Raising a lower bound a few operators at a time: 5 electrons in 6 orbitals of the vinoxy radical with its C1–H5 bond stretched to 2.35 Å

The vinoxy radical (C₂H₃O, SMILES [CH2]C=O, with its heavy atoms numbered from the left), with its C1–H5 bond stretched from 1.07 to 2.35 Å. It lies in the xy plane. We keep 5 electrons in 6 localized ROHF/cc-pVDZ orbitals of the doublet, and freeze the other 18. Filled in the mean field: 1 = p(O), 2 = σ(C1–H5). Half filled: 3 = pz(C1). Empty: 4 = σ*(C1–H5), 5 = outer σ(C1–H5), 6 = outer pz(C1). Outer orbitals lie beyond the valence shells.

Let a_p and b_p remove an up and a down electron from orbital p, and E_pq = a_p†a_q + b_p†b_q. Then H = Σ h_pq E_pq + ½ Σ (pq|rs) (E_pq E_rs − δ_qr E_ps) is defined by these rounded integrals, with h_pq = h_qp and (pq|rs) = (qp|rs) = (rs|pq). Any others are set to zero. That can drop small repulsion integrals. With that and the rounding, this H is only a model of the active space. Energies are in millihartree.
h11 = −1858, h22 = −1469, h33 = −1623, h44 = −1372, h55 = −664, h66 = −720, h12 = 43, h14 = −23, h15 = −40, h24 = −209, h25 = 119, h36 = 140, h45 = 114
(11|11) = 743, (11|22) = 164, (11|33) = 281, (11|44) = 179, (11|55) = 189, (11|66) = 209, (22|22) = 422, (22|33) = 324, (22|44) = 438, (22|55) = 385, (22|66) = 313, (33|33) = 493, (33|44) = 359, (33|55) = 335, (33|66) = 429, (44|44) = 483, (44|55) = 413, (44|66) = 340, (55|55) = 377, (55|66) = 324, (66|66) = 411
(12|12) = 2, (13|13) = 5, (14|14) = 7, (15|15) = 6, (23|23) = 16, (24|24) = 170, (25|25) = 55, (26|26) = 10, (34|34) = 17, (35|35) = 11, (36|36) = 83, (45|45) = 103, (46|46) = 11, (56|56) = 20
(11|12) = −8, (11|14) = 53, (11|15) = 32, (11|24) = 42, (11|25) = −7, (11|36) = −20, (11|45) = −14, (22|12) = 3, (22|14) = −22, (22|25) = −56, (22|36) = −52, (22|45) = 8, (33|12) = −12, (33|14) = −3, (33|15) = 7, (33|24) = 133, (33|25) = −52, (33|36) = −108, (33|45) = −89, (44|12) = 2, (44|14) = −23, (44|24) = 6, (44|25) = −92, (44|36) = −77, (55|14) = −17, (55|24) = 17, (55|25) = −62, (55|36) = −61, (55|45) = −6, (66|12) = −9, (66|14) = −8, (66|15) = 3, (66|24) = 108, (66|25) = −43, (66|36) = −83, (66|45) = −74
(12|24) = −15, (12|36) = 4, (12|45) = 10, (13|23) = −2, (13|34) = −2, (13|35) = 2, (13|56) = −2, (14|15) = 3, (14|24) = 5, (14|25) = 6, (14|36) = 3, (14|45) = −3, (15|24) = 6, (15|36) = −3, (15|45) = −6, (16|56) = 2, (23|26) = −3, (23|34) = 16, (23|35) = −7, (23|46) = −9, (23|56) = 16, (24|25) = 2, (24|36) = −54, (24|45) = −119, (25|36) = 36, (25|45) = 2, (26|34) = −5, (26|35) = 9, (26|46) = 7, (26|56) = −2, (34|35) = −9, (34|46) = −10, (34|56) = 15, (35|46) = 9, (35|56) = −7, (36|45) = 51, (46|56) = −9

E₀ is the lowest energy of this finite-basis H for 5 electrons with total spin 1/2. ⟨H⟩ is linear in the moments γ_pq = ⟨E_pq⟩ and Γ(pq|rs) = ⟨E_pq E_rs⟩ − δ_qr γ_ps, the spin-free one- and two-electron reduced density matrices (RDMs). As H is real, we can take the state to be real, with γ_pq = γ_qp and Γ(pq|rs) = Γ(rs|pq) = Γ(qp|sr). Minimizing ⟨H⟩ over all values of the moments that meet a chosen set of necessary conditions is a semidefinite program, and gives a lower bound (the variational 2-RDM method, or bootstrap).

Our operators are the excitations E_pq, the triplet excitations M_pq = √6 b_p†a_q, the singlet pairs S_pq = b_q a_p + b_p a_q, the triplet pairs T_pq = √6 a_q a_p, the hole pairs S† and T†, and c_p = √2 a_p and c†. The square roots only clear fractions. Averaging a state over all directions of its spin leaves γ and Γ unchanged, so we always do so, for trial states too. Then γ and Γ determine the averages of our operators' products. Normal ordering gives
⟨M_pq†M_rs⟩ = 3δ_pr γ_qs − Γ(qp|rs) − 2Γ(qs|rp)
⟨S_pq†S_rs⟩ = Γ(pr|qs) + Γ(ps|qr)
⟨T_pq†T_rs⟩ = Γ(pr|qs) − Γ(ps|qr)
For holes, add 2δ_pq w_rs + 2δ_rs w_pq − δ_ps w_rq − δ_rq w_ps to each Γ(pq|rs), where w = δ − γ.

The N-representability conditions that we impose are:
- Sum rules, two for the number of electrons and one for the total spin: Σ γ_pp = 5, Σ_r Γ(pq|rr) = 4γ_pq and Σ Γ(pq|qp) = −4.
- Box bounds: 0 ≤ γ_pp ≤ 2, 0 ≤ Γ(pp|qq) ≤ 4, and any other γ is within ±1 and Γ within ±2.
- ⟨A†A⟩ ≥ 0 for each single operator A above.
- The square O†O has ⟨O†O⟩ ≥ 0 for every real combination O of the operators in a chosen basis, so that their moment matrix ⟨A†B⟩ is positive semidefinite. It has a block for each type of operator, and the constant 1 counts as type E. Complete blocks give the P (S, T), Q (S†, T†) and G (E, M) conditions.

This H is small enough to diagonalize, so we do that first. To make a trial state, we take the main kets of the exact lowest state, and optimize and round their amplitudes. This trial state, which we don't normalize, gives an upper bound. In its kets, pq creates the singlet pair a_p†b_q† + a_q†b_p†, pp creates a_p†b_p†, and a lone p creates a_p†.
ψ = 200|11 22 3⟩ − 83|11 44 3⟩ − 42|11 23 4⟩ − 19|11 24 3⟩ − 11|11 25 3⟩ + 6|11 24 6⟩ − 4|11 25 6⟩ + 4|11 35 4⟩ + 4|12 44 3⟩ − 3|11 44 6⟩ − 3|13 22 4⟩ + 2|11 45 3⟩ + 2|11 45 6⟩ + |12 45 3⟩
Its energy is U ≈ −5351.308, and its correlation energy, counted from its first ket, is 80. The orbitals hold 2.00, 1.66, 1.00, 0.33, 0.01 and 0.00 electrons. By the gap we mean U minus the lower bound, and by a gain or loss a rise or fall of the lower bound. We also solve with complete blocks beforehand, and use that bound and E₀ to judge our progress and decide when to stop.

We start from 52 operators, and add 2 by a quick search that, after each solve, takes the candidate with the highest estimated gain per operator. That gives this basis:
Complete blocks: E, T
Block S†: S22†, S44†
The bound is then −5381.17.

At each step we look for single operators or small groups that would rule out the current minimizer, and shortlist them, mainly by cheap estimates that use ψ. We try each candidate by solving again, and keep the one that raises the bound most per operator. Those that we show or work through are picked afterwards: the winner, and a sample that favours large gains and violations. Choices are made before rounding, and ties or very near ties are broken arbitrarily. Gains, losses and computed bounds follow from the rounded gaps, so a very small gain or loss shows as zero. Moments, matrix entries, weights and other diagnostics are each rounded from unrounded values, so they can disagree in the last digits, or show as zero when small. Numbers are computed in floating point unless they are called proved. Proved bounds are rounded outwards, and the windows between them come from the printed numbers, as do percentages. By the minimizer we mean the optimal moments, taken near their analytic centre if they aren't unique.

In tables, O combines the new operators, and perhaps some already in the basis, so that its square has a negative average at the minimizer.

Steps 1 to 7, showing only what we keep:
step | gap | add | O | ⟨O†O⟩ | in ψ | gain
1 | 29.86 | M22, M25 | M22 − M25 | −0.41 | 0.21 | 3.58
2 | 26.28 | S33, S66 | S33 + S66 | −0.39 | 0 | 3.22
3 | 23.06 | S22, S44, S55 | S33 + S44 + 0.5 S22 + 0.5 S55 | −2.2 | 0.03 | 5.43
4 | 17.63 | M44 | M25 + M44 | −0.27 | 0.16 | 2.61
5 | 15.02 | S23, S34, S46, S56 | S34 + 0.9 S56 − 0.8 S46 + 0.6 S23 | −0.44 | 0.084 | 4.64
6 | 10.38 | M12 | M12 − M22 | −0.75 | 0.16 | 0.93
7 | 9.45 | S45 | S33 − S45 | −0.30 | <0.001 | 0.62

The dual solution is a certificate: it writes ⟨H⟩ as the bound plus nonnegative terms, such as weighted squares. A term's slack is its value in ψ, so the slacks add up to the gap and show where the bound, or ψ, falls short. In a tight certificate, an operator's square can therefore have a large weight only if the operator nearly annihilates ψ. A certificate's split into squares isn't unique, so squares that we quote in different places can come from different splits. If a square averages to −v at the minimizer, forcing it up to zero should raise the bound by about kv²/2, where k is its stiffness. A new operator often gains more than that, since it allows other squares too. One extra solve gives the stiffness of every square: 1/k = gᵀ(∇²Φ)⁻¹g, where g is the gradient of that average with respect to the independent moments, and Φ = −μ Σ log det is the interior-point solver's barrier, summed over the blocks and scalar inequalities, at the central path's point with μ = gap/200.

Step 8. The gap is 8.83. We try 30 candidates, and show 10.
Terms with most slack, taking at most one from each block: the square of E23 + 0.86 E34 − 0.47 E56 − 0.46 E35 + … with weight 17 has 2.2; the square of M25 + 0.43 M44 − 0.2 M12 − 0.06 M22 with weight 50 has 1.3.
add | lowest eigenvector of the enlarged matrix | eigenvalue −v | eigenvector's square in ψ | k | kv²/2 | gain
M14, M21 | 0.7 M14 + 0.5 M12 − 0.3 M22 + 0.3 M25 + … | −0.061 | 0.059 | 40 | 0.07 | 0.42
M14, M21, M41 | 0.8 M14 + 0.5 M12 − 0.2 M21 − 0.2 M22 + … | −0.086 | 0.075 | 50 | 0.18 | 0.68
M14, M41 | 0.8 M14 + 0.4 M12 + 0.3 M25 + 0.2 M44 + … | −0.045 | 0.040 | 140 | 0.14 | 0.48
S11 | 0.7 S33 + 0.5 S44 + 0.4 S55 + 0.1 S11 + … | −0.039 | 0.042 | 340 | 0.26 | 0.58
S24 | 0.6 S66 + 0.6 S24 + 0.4 S33 − 0.2 S45 + … | −0.046 | 0.0015 | 100 | 0.11 | 0.33
S26 | 0.8 S26 + 0.6 S34 + 0.2 S23 + 0.2 S56 + … | −0.016 | 0.016 | 1200 | 0.15 | 0.38
S11† | 0.7 S11† + 0.6 S22† + 0.3 S44† | −0.16 | 0.010 | 25 | 0.32 | 0.34
S11†, S33† | 0.7 S11† + 0.6 S33† + 0.4 S22† + 0.2 S44† | −0.32 | 0.008 | 18 | 0.92 | 0.82
S33† | 0.8 S22† + 0.5 S33† + 0.3 S44† | −0.033 | 0.0073 | 28 | 0.02 | 0.04
T13†, T23† | T13† − 0.2 T23† | −0.022 | 0.012 | 460 | 0.11 | 0.22
We keep S11, which takes a singlet pair from p(O).

Step 9. The gap is 8.25. We try 29 candidates, and show 12.
(a) The minimizer has Γ(12|14) = −0.063 (0.00 in ψ; coefficient 0 in ⟨H⟩), γ11 = 1.989, γ22 = 1.68, γ44 = 0.33, Γ(11|11) = 1.98, Γ(22|44) = 0.03 and Γ(24|42) = −0.01. For O = S11† + S24†,
⟨O†O⟩ = [4 − 4γ11 + 2Γ(11|11)] + [2 − γ22 − γ44 + Γ(22|44) + Γ(24|42)] + 4Γ(12|14) = 0.00 + 0.01 − 0.25 = −0.24, against 0.009 in ψ.
Adding S11† and S24† would give the enlarged matrix the lowest eigenvalue −0.14, whose eigenvector's square has stiffness 55, which suggests a gain of 0.54. They gain 0.50, and separately they gain 0.08 and 0.00.
(b) The minimizer has Γ(34|43) = −0.19 (−0.12 in ψ; coefficient 17 in ⟨H⟩, counting every term with this moment) and Γ(23|64) = 0.001 (0.009 in ψ; coefficient −18 in ⟨H⟩). For A = S26, B = S34 and C = S23,
⟨A†A⟩ = Γ(22|66) + Γ(26|62) = 0.000
⟨A†B⟩ = Γ(23|64) + Γ(24|63) = −0.027, ⟨B†B⟩ = Γ(33|44) + Γ(34|43) = 0.130
⟨A†C⟩ = Γ(22|36) + Γ(23|62) = 0.006, ⟨B†C⟩ = Γ(23|34) + Γ(24|33) = −0.30, ⟨C†C⟩ = Γ(22|33) + Γ(23|32) = 0.83
So O = A + 0.6B + 0.2C has ⟨O†O⟩ = −0.022, against 0.020 in ψ.
Adding S26 would give eigenvalue −0.016 and stiffness 1300, so we expect 0.17. It gains 0.40.
(c) The minimizer has Γ(11|22) = 3.353 (3.323 in ψ) and Γ(12|44) = −0.08 (−0.03 in ψ; coefficient 4 in ⟨H⟩). For A = M12, B = M44 and C = M41,
⟨A†A⟩ = 3γ22 − 2Γ(11|22) − Γ(12|21) = 0.0065
⟨A†B⟩ = −Γ(12|44) − 2Γ(14|42) = 0.0123, ⟨B†B⟩ = 3γ44 − 3Γ(44|44) = 0.046
⟨A†C⟩ = −3Γ(12|14) = 0.189, ⟨B†C⟩ = 3γ14 − 3Γ(14|44) = −0.02, ⟨C†C⟩ = 3γ11 − 2Γ(11|44) − Γ(14|41) = 4.99
So O = A − 0.3B − 0.04C has ⟨O†O⟩ = −0.0044, against 0.023 in ψ.
Adding M41 would give eigenvalue −0.0066 and stiffness 1200, so we expect 0.03. It gains 0.05.
Gains from other candidates: M15 → 0.09; M21 → 0.06; M36 → 0.04; S25 → 0.10; S35 → 0.05; S11†, S24† and S33† → 0.81; S11† and S33† → 0.38; S15† → 0.01; T13† and T23† → 0.08.
We keep S26, which takes a singlet pair from σ(C1–H5) and outer pz(C1). Since S26 takes an electron from the nearly empty outer pz(C1), it nearly annihilates ψ, and its square averages to only 0.0010 there. The new certificate has S26 in the square of S26 + 0.85 S56 + 0.47 S34 + 0.2 S23 + …, with weight 39.

Step 10. The gap is 7.85. We try 29 candidates, and show 12.
Slack in each block or other part of the certificate, leaving out any that rounds to zero: single operators 0.1, E 4.5, M 1.6, S 0.9, T 0.8.
(a) The minimizer has Γ(13|13) = −0.10 (0.00 in ψ; coefficient 5 in ⟨H⟩), γ11 = 1.99, γ33 = 0.99, Γ(11|11) = 1.98 and Γ(33|33) = 0.01. For O = S11† + 0.9 S33†,
⟨O†O⟩ = [4 − 4γ11 + 2Γ(11|11)] + 0.81[4 − 4γ33 + 2Γ(33|33)] + 3.6Γ(13|13) = 0.00 + 0.05 − 0.36 = −0.31, against 0.008 in ψ.
Adding S11† and S33† would give eigenvalue −0.22 and stiffness 17, so we expect 0.41. They gain 0.36, and separately they gain 0.07 and 0.02.
(b) The minimizer has Γ(26|46) = −0.029 (0.000 in ψ; coefficient 14 in ⟨H⟩), Γ(22|44) = 0.03, Γ(24|42) = −0.01 and Γ(66|66) = 0.001. For O = S66 + 0.9 S24,
⟨O†O⟩ = 2Γ(66|66) + 0.81[Γ(22|44) + Γ(24|42)] + 3.6Γ(26|46) = 0.002 + 0.016 − 0.104 = −0.086, against 0.0034 in ψ.
Adding S24 would give eigenvalue −0.061 and stiffness 120, so we expect 0.22. It gains 0.47.
(c) The minimizer has Γ(22|22) = 1.67 (1.60 in ψ) and Γ(15|22) = −0.021 (0.000 in ψ; coefficient 0 in ⟨H⟩). For A = M15 and B = M22,
⟨A†A⟩ = 3γ55 − 2Γ(11|55) − Γ(15|51) = 0
⟨A†B⟩ = −2Γ(12|25) − Γ(15|22) = 0.018, ⟨B†B⟩ = 3γ22 − 3Γ(22|22) = 0.032
So O = A − 0.5B has ⟨O†O⟩ = −0.010, against 0.046 in ψ.
Adding M15 would give eigenvalue −0.015 and stiffness 220, so we expect 0.02. It gains 0.07.
Gains from other candidates: M11 → 0.09; M14 and M21 → 0.36; M21 → 0.05; M41 → 0.05; S12 → 0.25; S35 → 0.24; S11† and S24† → 0.52; S11†, S24† and S33† → 0.81; S14† → 0.00.
We keep S24, which takes a singlet pair from σ(C1–H5) and σ*(C1–H5).

Step 11. The gap is 7.38. We try 29 candidates, and show 7.
The minimizer has Γ(44|44) = 0.32 (0.28 in ψ) and Γ(34|46) = −0.020 (−0.013 in ψ; coefficient −20 in ⟨H⟩). For A = M36 and B = M44,
⟨A†A⟩ = 3γ66 − 2Γ(33|66) − Γ(36|63) = 0.005
⟨A†B⟩ = −2Γ(34|46) − Γ(36|44) = 0.028, ⟨B†B⟩ = 3γ44 − 3Γ(44|44) = 0.031
So O = A − 0.6B has ⟨O†O⟩ = −0.017, against 0.050 in ψ.
Adding M36 would give eigenvalue −0.014 and stiffness 430, so we expect 0.04. It gains 0.11.
Other candidates:
add | eigenvector | −v | in ψ | k | kv²/2 | gain
M14 | 0.8 M14 + 0.6 M44 + 0.3 M25 + 0.07 M22 + … | −0.032 | 0.057 | 23 | 0.01 | 0.09
M21 | 0.7 M12 − 0.6 M22 + 0.4 M25 − 0.1 M21 + … | −0.0092 | 0.078 | 340 | 0.01 | 0.05
S12 | 0.8 S44 − 0.5 S33 + 0.3 S22 + 0.1 S12 + … | −0.018 | 0.0083 | 490 | 0.08 | 0.26
S11†, S24†, S33† | 0.7 S11† + 0.6 S33† + 0.3 S22† + 0.3 S24† + … | −0.26 | 0.005 | 20 | 0.68 | 0.89
S11†, S33† | 0.6 S33† + 0.6 S11† + 0.4 S22† + 0.2 S44† | −0.24 | 0.005 | 17 | 0.49 | 0.48
T13†, T23† | T13† − 0.2 T23† | −0.022 | 0.013 | 360 | 0.09 | 0.12
We keep S11†, S24† and S33†.

Step 12. The gap is 6.49. We try 32 candidates, and show 9.
The minimizer has Γ(22|22) = 1.67 (1.60 in ψ). For A = M15 and B = M22,
⟨A†A⟩ = 3γ55 − 2Γ(11|55) − Γ(15|51) = 0
⟨A†B⟩ = −2Γ(12|25) − Γ(15|22) = 0.021, ⟨B†B⟩ = 3γ22 − 3Γ(22|22) = 0.016
So O = A − 0.7B has ⟨O†O⟩ = −0.022, against 0.090 in ψ.
Adding M15 would give eigenvalue −0.020 and stiffness 170, so we expect 0.03. It gains 0.08.
Other candidates:
add | eigenvector | −v | in ψ | k | kv²/2 | gain
M14 | 0.7 M14 + 0.6 M44 + 0.3 M22 + 0.1 M25 + … | −0.035 | 0.10 | 25 | 0.02 | 0.07
M14, M24, M33, M42 | 0.7 M24 − 0.6 M14 − 0.3 M44 − 0.3 M42 + … | −0.062 | 0.039 | 67 | 0.13 | 0.90
M24, M33, M42 | 0.9 M24 − 0.4 M42 − 0.2 M25 − 0.1 M33 + … | −0.047 | 0.063 | 650 | 0.72 | 0.67
S15 | 0.7 S44 − 0.5 S15 + 0.3 S45 + 0.3 S22 + … | −0.0071 | 0.0012 | 1500 | 0.04 | 0.13
S12† | 0.7 S12† − 0.7 S33† + 0.04 S11† + … | −0.086 | 0.0050 | 11 | 0.04 | 0.07
S25† | 0.8 S11† − 0.6 S22† − 0.2 S44† + 0.1 S25† + … | −0.0059 | 0.0028 | 2000 | 0.03 | 0.07
S45† | 0.8 S11† − 0.4 S24† − 0.4 S22† + 0.05 S45† + … | −0.0026 | 0.0034 | 3800 | 0.01 | 0.03
T13†, T23† | T13† − 0.2 T23† | −0.010 | 0.0059 | 540 | 0.03 | 0.03
We keep M14, M24, M33 and M42. To see why M24 and M42 go together, note that M24|11 44 3⟩ = −M42|11 22 3⟩. These kets have amplitudes −83 and 200 in ψ, so they cancel in M24 − 0.41 M42. Its square averages to 0.13 in ψ, against 0.94 for M24 alone. The new certificate has M42 in the square of M24 − 0.41 M42 − 0.26 M25 − 0.14 M33 + …, with weight 18, and its cross terms with M42 supply 45 of the coefficient 170 of Γ(24|24) in ⟨H⟩.

Step 13. The gap is 5.59. We try 31 candidates, and show 11.
Slack by part: E 2.5, M 1.4, S 1.0, S† 0.1, T 0.6.
Terms with most slack: the square of M24 − 0.41 M42 − 0.26 M25 − 0.14 M33 + … with weight 18 has 1.3; the square of E46 + 0.65 E26 − 0.5 E23 + 0.37 E35 + … with weight 56 has 1.0; the square of S26 + 0.6 S56 + 0.47 S34 + 0.19 S23 + … with weight 61 has 0.5.
(a) The minimizer has Γ(11|33) = 1.979 (1.994 in ψ) and Γ(13|31) = −0.983 (−0.996 in ψ; coefficient 5 in ⟨H⟩). For A = T13† and B = T23†,
⟨A†A⟩ = 6 − 3γ11 − 3γ33 + Γ(11|33) − Γ(13|31) = 0
⟨A†B⟩ = −3γ12 + Γ(12|33) − Γ(13|32) = 0.048, ⟨B†B⟩ = 6 − 3γ22 − 3γ33 + Γ(22|33) − Γ(23|32) = 0.49
So O = A − 0.1B has ⟨O†O⟩ = −0.0047, against 0.0016 in ψ.
Adding T13† and T23† would give eigenvalue −0.0046 and stiffness 1100, so we expect 0.01. They gain 0.01.
(b) The minimizer has Γ(13|23) = 0.085 (0.00 in ψ; coefficient −4 in ⟨H⟩), γ11 = 1.99, γ22 = 1.67, γ33 = 0.993, Γ(11|22) = 3.34, Γ(12|21) = −1.67 and Γ(33|33) = 0.00. For O = S12† − 0.9 S33†,
⟨O†O⟩ = [2 − γ11 − γ22 + Γ(11|22) + Γ(12|21)] + 0.81[4 − 4γ33 + 2Γ(33|33)] − 3.6Γ(13|23) = 0.01 + 0.02 − 0.31 = −0.28, against 0.009 in ψ.
Adding S12† would give eigenvalue −0.16 and stiffness 12, so we expect 0.15. It gains 0.14.
(c) The minimizer has Γ(13|43) = −0.031 (0.000 in ψ; coefficient −4 in ⟨H⟩), γ11 = 1.994, γ44 = 0.332, Γ(11|44) = 0.655, Γ(14|41) = −0.322 and Γ(33|33) = 0.000. For O = S14† + 0.8 S33†,
⟨O†O⟩ = [2 − γ11 − γ44 + Γ(11|44) + Γ(14|41)] + 0.64[4 − 4γ33 + 2Γ(33|33)] + 3.2Γ(13|43) = 0.007 + 0.018 − 0.099 = −0.074, against 0.0064 in ψ.
Adding S14† would give eigenvalue −0.051 and stiffness 42, so we expect 0.05. It gains 0.21.
Gains from other candidates: M41 → 0.10; M55 → 0.12; S12 → 0.17; S35 → 0.17; S36 → 0.05; S25† → 0.08; S36† → 0.01; S45† → 0.09.
We keep S14†, which puts a singlet pair into p(O) and σ*(C1–H5). Since S14† puts an electron into the nearly full p(O), it nearly annihilates ψ, and its square averages to only 0.0002 there. The new certificate has S14† in the square of S11† + 0.28 S14† + 0.04 S33† + 0.03 S22† + …, with weight 89, and its cross terms with S14† supply 100 of the coefficient 106 of Γ(11|14) in ⟨H⟩.

Step 14. The gap is 5.38. We try 32 candidates.
As a check, we then solve for each operator not yet in block M, with these gains: M11 → 0.00; M13 → 0.00; M15 → 0.06; M16 → 0.00; M21 → 0.00; M23 → 0.00; M26 → 0.00; M31 → 0.00; M32 → 0.00; M34 → 0.00; M35 → 0.00; M36 → 0.12; M41 → 0.09; M43 → 0.00; M45 → 0.04; M46 → 0.00; M51 → 0.03; M52 → 0.04; M53 → 0.00; M54 → 0.07; M55 → 0.10; M56 → 0.00; M61 → 0.00; M62 → 0.00; M63 → 0.01; M64 → 0.00; M65 → 0.00; M66 → 0.00.
And for each not yet in block S: S12 → 0.12; S13 → 0.02; S14 → 0.10; S15 → 0.08; S16 → 0.00; S25 → 0.02; S35 → 0.13; S36 → 0.07.
The best of these is also the best of our candidates. We keep S35, which takes a singlet pair from pz(C1) and outer σ(C1–H5). The new certificate has S35 in the square of S26 − 0.74 S35 + 0.36 S46 + 0.08 S23 + …, with weight 51, and its cross terms with S35 supply −6.0 of the coefficient −14 of Γ(23|35) in ⟨H⟩.

Step 15. The gap is 5.25. We try 33 candidates, and show 9.
The minimizer has Γ(11|24) = 0.027 (0.016 in ψ; coefficient 84 in ⟨H⟩). For A = M14, B = M12, C = M42 and D = M51,
⟨A†A⟩ = 3γ44 − 2Γ(11|44) − Γ(14|41) = 0.00670
⟨A†B⟩ = 3γ24 − 2Γ(11|24) − Γ(12|41) = −0.00363, ⟨B†B⟩ = 3γ22 − 2Γ(11|22) − Γ(12|21) = 0.0030
⟨A†C⟩ = −3Γ(14|24) = 0.171, ⟨B†C⟩ = −Γ(12|24) − 2Γ(14|22) = −0.072, ⟨C†C⟩ = 3γ22 − 2Γ(22|44) − Γ(24|42) = 4.98
⟨A†D⟩ = −3Γ(14|15) = 0.049, ⟨B†D⟩ = −3Γ(12|15) = 0.059, ⟨C†D⟩ = −2Γ(12|45) − Γ(15|42) = 0.01, ⟨D†D⟩ = 3γ11 − 2Γ(11|55) − Γ(15|51) = 5.97
So O = A + 0.8B − 0.02C − 0.02D has ⟨O†O⟩ = −0.0012, against 0.0038 in ψ.
Adding M51 would give eigenvalue −0.0013 and stiffness 8700, so we expect 0.01. It gains 0.03.
Other candidates:
add | eigenvector | −v | in ψ | k | kv²/2 | gain
M36 | 0.8 M36 − 0.5 M44 + 0.3 M22 + 0.1 M14 + … | −0.015 | 0.032 | 320 | 0.04 | 0.13
S12 | 0.6 S33 − 0.5 S45 + 0.4 S24 − 0.05 S12 + … | −0.0039 | 0.0031 | 2900 | 0.02 | 0.11
S14 | 0.8 S55 − 0.5 S24 + 0.2 S44 − 0.1 S14 + … | −0.0065 | 0.0067 | 1500 | 0.03 | 0.11
S16 | 0.6 S35 + 0.5 S16 − 0.5 S26 − 0.2 S56 + … | −0.0015 | 0.0013 | 5900 | 0.01 | 0.02
S36 | 0.7 S36 − 0.6 S24 + 0.3 S44 + 0.2 S22 + … | −0.039 | 0.0035 | 65 | 0.05 | 0.09
S12† | 0.7 S12† − 0.7 S33† − 0.1 S22† − 0.04 S24† + … | −0.041 | 0.0048 | 42 | 0.04 | 0.06
S15† | 0.8 S11† + 0.5 S15† + 0.2 S33† + 0.2 S24† + … | −0.0030 | 0.0015 | 4700 | 0.02 | 0.06
S45† | 0.9 S24† − 0.4 S11† − 0.2 S14† − 0.06 S45† + … | −0.0041 | 0.0040 | 3300 | 0.03 | 0.05
We keep M36, which moves an electron from outer pz(C1) to pz(C1) and flips its spin.

Step 16. The gap is 5.12. We try 34 candidates, and show 12.
(a) The minimizer has Γ(22|44) = 0.022 (0.06 in ψ), Γ(23|46) = 0.017 (0.000 in ψ; coefficient −18 in ⟨H⟩), Γ(26|43) = 0.016 (0.000 in ψ; coefficient −10 in ⟨H⟩), Γ(24|42) = −0.020, Γ(33|66) = 0.000 and Γ(36|63) = 0.000. For O = S24 − S36,
⟨O†O⟩ = [Γ(22|44) + Γ(24|42)] + [Γ(33|66) + Γ(36|63)] − 2[Γ(23|46) + Γ(26|43)] = 0.002 + 0.000 − 0.066 = −0.064, against 0.0042 in ψ.
Adding S36 would give eigenvalue −0.044 and stiffness 58, so we expect 0.06. It gains 0.11.
(b) The minimizer has Γ(15|45) = 0.023 (0.000 in ψ; coefficient −12 in ⟨H⟩), Γ(11|44) = 0.66, Γ(14|41) = −0.33 and Γ(55|55) = 0.0012. For O = S55 − 0.1 S14,
⟨O†O⟩ = 2Γ(55|55) + 0.01[Γ(11|44) + Γ(14|41)] − 0.4Γ(15|45) = 0.0024 + 0.0033 − 0.0092 = −0.0035, against 0.0033 in ψ.
Adding S14 would give eigenvalue −0.0075 and stiffness 1300, so we expect 0.04. It gains 0.10.
Gains from other candidates: M11 → 0.00; M41 → 0.09; M51 → 0.03; M54 → 0.08; S12 → 0.10; S12† → 0.06; S25† → 0.06; S45† → 0.02; T13† and T23† → 0.00; T13†, T23† and T34† → 0.01.
We keep S36, which takes a singlet pair from pz(C1) and outer pz(C1). The new certificate has S36 in the square of S36 − 0.46 S24 − 0.44 S55 − 0.29 S44 + …, with weight 19, and its cross terms with S36 supply all of the coefficient −18 of Γ(23|46) in ⟨H⟩.

Step 17. The gap is 5.01. We try 35 candidates, and show 13.
(a) The minimizer has Γ(13|23) = 0.019 (0.000 in ψ; coefficient −4 in ⟨H⟩), γ11 = 1.996, γ22 = 1.663, γ33 = 0.997, Γ(11|22) = 3.322, Γ(12|21) = −1.658 and Γ(33|33) = 0.000. For O = S12† − 0.9 S33†,
⟨O†O⟩ = [2 − γ11 − γ22 + Γ(11|22) + Γ(12|21)] + 0.81[4 − 4γ33 + 2Γ(33|33)] − 3.6Γ(13|23) = 0.005 + 0.010 − 0.068 = −0.053, against 0.0093 in ψ.
Adding S12† would give eigenvalue −0.034 and stiffness 48, so we expect 0.03. It gains 0.05.
(b) The minimizer has Γ(24|24) = −0.71 (−0.66 in ψ; coefficient 170 in ⟨H⟩). For A = S33, B = S44, C = S22 and D = S12,
⟨A†A⟩ = 2Γ(33|33) = 0.0002
⟨A†B⟩ = 2Γ(34|34) = 0.0094, ⟨B†B⟩ = 2Γ(44|44) = 0.6198
⟨A†C⟩ = 2Γ(23|23) = −0.0220, ⟨B†C⟩ = 2Γ(24|24) = −1.4208, ⟨C†C⟩ = 2Γ(22|22) = 3.291
⟨A†D⟩ = 2Γ(13|23) = 0.039, ⟨B†D⟩ = 2Γ(14|24) = −0.111, ⟨C†D⟩ = 2Γ(12|22) = −0.005, ⟨D†D⟩ = Γ(11|22) + Γ(12|21) = 1.66
So O = A − B − 0.41C − 0.1D has ⟨O†O⟩ = −0.0064, against 0.0068 in ψ.
Adding S12 would give eigenvalue −0.0072 and stiffness 980, so we expect 0.03. It gains 0.12.
Gains from other candidates: M13 and M56 → 0.01; M15 → 0.07; M41 → 0.10; M45 → 0.03; M54 → 0.08; M66 → 0.02; S14 → 0.10; S15 → 0.09; S25† → 0.07; T13† and T23† → 0.01; T13†, T23† and T34† → 0.02.
We keep S12, which takes a singlet pair from p(O) and σ(C1–H5). The new certificate has S12 in the square of S45 − 0.93 S24 + 0.61 S55 + 0.04 S12 + …, with weight 29, and its cross terms with S12 supply 2.3 of the coefficient 12 of Γ(15|24) in ⟨H⟩.

Step 18. The gap is 4.89. We try 30 candidates, and show 9.
(a) The minimizer has Γ(12|15) = −0.017 (0.000 in ψ; coefficient 0 in ⟨H⟩). For A = S11† and B = S25†,
⟨A†A⟩ = 4 − 4γ11 + 2Γ(11|11) = 0.0003
⟨A†B⟩ = 2Γ(12|15) = −0.035, ⟨B†B⟩ = 2 − γ22 − γ55 + Γ(22|55) + Γ(25|52) = 0.34
So O = A + 0.1B has ⟨O†O⟩ = −0.0033, against 0.0034 in ψ.
Adding S25† would give eigenvalue −0.0058 and stiffness 1700, so we expect 0.03. It gains 0.06.
(b) The minimizer has Γ(15|45) = 0.024 (0.000 in ψ; coefficient −12 in ⟨H⟩), Γ(11|44) = 0.66, Γ(14|41) = −0.33 and Γ(55|55) = 0.0009. For O = S55 − 0.1 S14,
⟨O†O⟩ = 2Γ(55|55) + 0.01[Γ(11|44) + Γ(14|41)] − 0.4Γ(15|45) = 0.0018 + 0.0033 − 0.0096 = −0.0045, against 0.0033 in ψ.
Adding S14 would give eigenvalue −0.0089 and stiffness 1400, so we expect 0.06. It gains 0.15.
(c) The minimizer has Γ(22|22) = 1.64 (1.60 in ψ) and Γ(15|22) = −0.018 (0.000 in ψ; coefficient 0 in ⟨H⟩). For A = M15, B = M36, C = M22 and D = M44,
⟨A†A⟩ = 3γ55 − 2Γ(11|55) − Γ(15|51) = 0.000
⟨A†B⟩ = −2Γ(13|65) − Γ(15|63) = 0.0022, ⟨B†B⟩ = 3γ66 − 2Γ(33|66) − Γ(36|63) = 0.007
⟨A†C⟩ = −2Γ(12|25) − Γ(15|22) = 0.016, ⟨B†C⟩ = −Γ(22|36) − 2Γ(23|62) = −0.009, ⟨C†C⟩ = 3γ22 − 3Γ(22|22) = 0.065
⟨A†D⟩ = −2Γ(14|45) − Γ(15|44) = −0.008, ⟨B†D⟩ = −2Γ(34|46) − Γ(36|44) = 0.014, ⟨C†D⟩ = −Γ(22|44) − 2Γ(24|42) = 0.017, ⟨D†D⟩ = 3γ44 − 3Γ(44|44) = 0.07
So O = A − 0.6B − 0.4C + 0.3D has ⟨O†O⟩ = −0.014, against 0.023 in ψ.
Adding M15 would give eigenvalue −0.014 and stiffness 93, so we expect 0.01. It gains 0.06.
Gains from other candidates: M13, M23 and M32 → 0.01; M41 → 0.09; S15 → 0.01; S12† → 0.03; S55† → 0.03; T13†, T23† and T34† → 0.00.
We keep S14, which takes a singlet pair from p(O) and σ*(C1–H5).

With 30 operators added, the bound is −5356.05 and the gap is 4.74. We stop here to keep the program small.

To judge what completing one block would gain, we can add up kv²/2 over the negative eigenvectors that it would have at the last minimizer:
block | lowest eigenvalue | Σ kv²/2 | gain
M | −0.014 | 0.13 | 0.65
S | −0.0029 | 0.04 | 0.19
S† | −0.032 | 0.10 | 0.33
T† | −0.0041 | 0.01 | 0.02
Completing every block, which gives all of P, Q and G, would leave a gap of 3.84. Adding the T1 and T2 conditions as well, ⟨O†O + OO†⟩ ≥ 0 for every cubic O, would leave 0.543.

The sum-of-squares certificate for the conditions that we chose, rounded to rational numbers and verified in exact arithmetic, proves E₀ ≥ −5356.05. These are some of its main squares:
weight | operator | slack
281 | E36 + 0.59 E25 + 0.35 E45 + 0.58 + … | 0.38
185 | E22 + 0.99 E44 + 0.62 E55 − 2.52 + … | 0.11
125 | E25 − 0.5 E45 + 0.43 E24 − 0.34 E66 + … | 0.15
64 | S55 + 0.33 S44 + 0.15 S22 + 0.1 S66 + … | 0.17
61 | E24 − 0.86 E45 + 0.64 E66 − 0.66 + … | 0.13
19 | M24 − 0.41 M42 − 0.15 M33 − 0.13 M25 + … | 1.33
The sum E22 + E44 counts the electrons in σ(C1–H5) and σ*(C1–H5) together, and that number fluctuates much less than its parts: its variance is 0.0071 in ψ, against 0.50 for E22 alone.

With the trial state, we have proved −5356.05 ≤ E₀ ≤ −5351.30, a window of 4.75, or 5.9% of ψ's correlation energy. Our earlier diagonalization gave E₀ ≈ −5351.71, so the lower bound is off by 4.34 and the upper by 0.41.